Gap of a valence-bond solid of spins 3/2, 1 and 2

An infinite chain repeats the sites A, B, C, D, E, of spins 3/2, 1, 1, 3/2, 2. H = Σhᵢ has P(5/2) on AB, P(2) on BC, P(5/2) on CD, P(5/2) + 3P(7/2) on DE and P(5/2) + 3P(7/2) on EA, where P(J) projects two neighbours on total spin J. Bound the bulk gap Δ.

All bounds are rounded outwards (lower ones down, upper ones up). The percentage width comes from the printed bounds, as does the percentage after “at least”, which is rounded down.

The ground state Ω has n = 1, 1, 1, 2, 2 spin-½ singlets on AB, BC, CD, DE, EA, which caps J at 3/2, 1, 3/2, 3/2, 3/2, and is unique by the AKLT argument. With x = Sᵢ·Sᵢ₊₁:
AB, CD: J = 1/2, 3/2, 5/2 has x = −5/2, −1, 3/2, so h = (2x + 5)(x + 1)/20
BC: J = 0, 1, 2 has x = −2, −1, 1, so h = (x + 2)(x + 1)/6
DE, EA: J = 1/2, 3/2, 5/2, 7/2 has x = −9/2, −3, −1/2, 3, so h = −(2x + 9)(x + 3)(x − 10)/210

Upper bounds. The single mode ΣuᵢSᵢᶻΩ is orthogonal to Ω. Sᵢᶻ raises a bond's total spin J by at most 1, so the bond costs K|uᵢ − uᵢ₊₁|², with K the product of the top J's probability, the mean squared matrix element and the first penalty. Correlations are ⟨SᵢᶻSⱼᶻ⟩ = (Sᵢ+1)(Sⱼ+1)/3 times −n/(n+2) for each bond between.
bond | J: probability | squared element | K | −n/(n+2)
AB | 1/2: 4/9, 3/2: 5/9 | 3/2 → 5/2: 3/10 | 1/6 | −1/3
BC | 0: 1/3, 1: 2/3 | 1 → 2: 5/18 | 5/27 | −1/3
CD | 1/2: 4/9, 3/2: 5/9 | 3/2 → 5/2: 3/10 | 1/6 | −1/3
DE | 1/2: 1/2, 3/2: 1/2 | 3/2 → 5/2: 7/10 | 7/20 | −1/2
EA | 1/2: 1/2, 3/2: 1/2 | 3/2 → 5/2: 7/10 | 7/20 | −1/2
For uᵢ = (−1)ⁱ a cell has energy 658/135 and squared norm 2029/107, so Δ ≤ 0.258. Optimizing a plane wave that alters Ω's matrix-product tensors on 1, 2, 3, 4 sites (17, 57, 180, 614 parameters, 1 s) gives Δ ≤ 0.256, 0.2280, 0.22688, 0.22677 at a phase per cell of π. On 3 sites, waves with Sᶻ = 0, 1, 2 give 0.22688, 0.22688, 0.587.

On three sites the penalized spins of the two bonds overlap by 6j symbols. The lowest sectors of h₁ + h₂ with several states in which both bonds can be penalized:
sites | total spin | bond spins | overlaps | least nonzero level
ABC | 3/2 | 5/2 × 2 | [[√5/10]] | 20E² − 40E + 19 = 0, E = (10 − √5)/10
ABC | 5/2 | 5/2 × 2 | [[√30/10]] | 10E² − 20E + 7 = 0, E = (10 − √30)/10
CDE | 3/2 | 5/2 × 5/2 | [[3/10]] | 7/10
CDE | 5/2 | 5/2 × 5/2,7/2 | [[6√14/35,1/√35]] | 175E³ − 875E² + 1138E − 294 = 0, E = 0.3422
CDE | 7/2 | 5/2 × 5/2,7/2 | [[3√105/35,2√70/35]] | 35E² − 175E + 194 = 0, E = 1.659
DEA | 1 | 5/2 × 5/2 | [[3/10]] | 7/10
DEA | 2 | 5/2,7/2 × 5/2,7/2 | [[47/70,4√3/35], [4√3/35,1/35]] | (350E² − 1135E + 294)(350E² − 1665E + 1764) = 0, E = 0.2839
DEA | 3 | 5/2,7/2 × 5/2,7/2 | [[23/35,6√10/35], [6√10/35,1/7]] | (35E − 102)(35E² − 178E + 168) = 0, E = (89 − √2041)/35
BCD has the same least levels as ABC.
EAB has the same least levels as CDE.
Over all sectors, listed or not, the nonzero levels are at least 0.4522 on ABC and BCD; 0.3422 on CDE and EAB; 0.2838 on DEA. As H² ≥ Σ(hᵢ + hᵢ₊₁)² − Σhᵢ², and h² is at most its largest weight times h, H² ≥ γH holds with γ, set by DE, equal to 0.3422 + 0.2838 − 3, which is not positive.

Lower bounds. Let εₘ be the least nonzero level of m consecutive terms with open ends. Terms more than 1 apart commute, so their products are ≥ 0, and ‖h‖ ≤ 3. Squaring the block and adding its translates, as Knabe did, then gives Δ ≥ (mεₘ − 3)/(m − 1), which no length below makes positive. More flexibly, a semidefinite program makes Σᵢⱼhᵢhⱼ/(m − |i − j|) − γΣhᵢ/m + Y⊗1 − 1⊗Y ≥ 0 on the block, where Y acts on the excited states of m − 1 terms, within each total spin. Over all translates Y cancels and only distant products are missing, so H² ≥ γH and Δ ≥ γ.
m | largest matrix | εₘ ≥ | its total spin and sites | unknowns in Y | γ | seconds
2 | 4 | 0.2838 | 2, DEA | 7 | fails (≈ −0.28) | 0.04
3 | 10 | 0.2685 | 2, CDEA | 67 | 0.163 | 0.2
4 | 27 | 0.2425 | 2, CDEAB | 602 | 0.2224 | 0.7
5 | 101 | 0.2466 | 1, BCDEAB | 5836 | 0.22603 | 35
6 | 357 | 0.2433 | 5/2, ABCDEAB | – | not run | 0.9

What mattered at m = 4. Each version of that inequality is limited by a worst block state (uncertified), whose products at distance 0, 1, … add up to about the best γ, in units of its energy. With Y = 0 it has 14, 36, 36, 14% of its energy on successive terms, whereas Y forces equal shares, on average over where the block starts.
version | % of its energy in the leading parts of h | products by distance | γ
Y = 0 | DE(5/2): 36, EA(5/2): 36, AB(5/2): 14, CD(5/2): 14, the rest: <1 | 1.0144, −1.1043, 0.1283, 0.0011 | 0.0394
no products beyond distance 1 | DE(5/2): 29.9, EA(5/2): 29.9, AB(5/2): 15.7, CD(5/2): 15.7, the rest: 8.8 | 1.0235, −1.0189 | 0.00464
full | DE(5/2): 30.6, EA(5/2): 30.6, AB(5/2): 15.0, CD(5/2): 15.0, the rest: 8.8 | 1.011, −0.889, 0.098, 0.002 | 0.2224

So 0.22603 ≤ Δ ≤ 0.22677, a width of 0.33% of the upper bound. The bound from the best explicit u above is too high by at least 13%.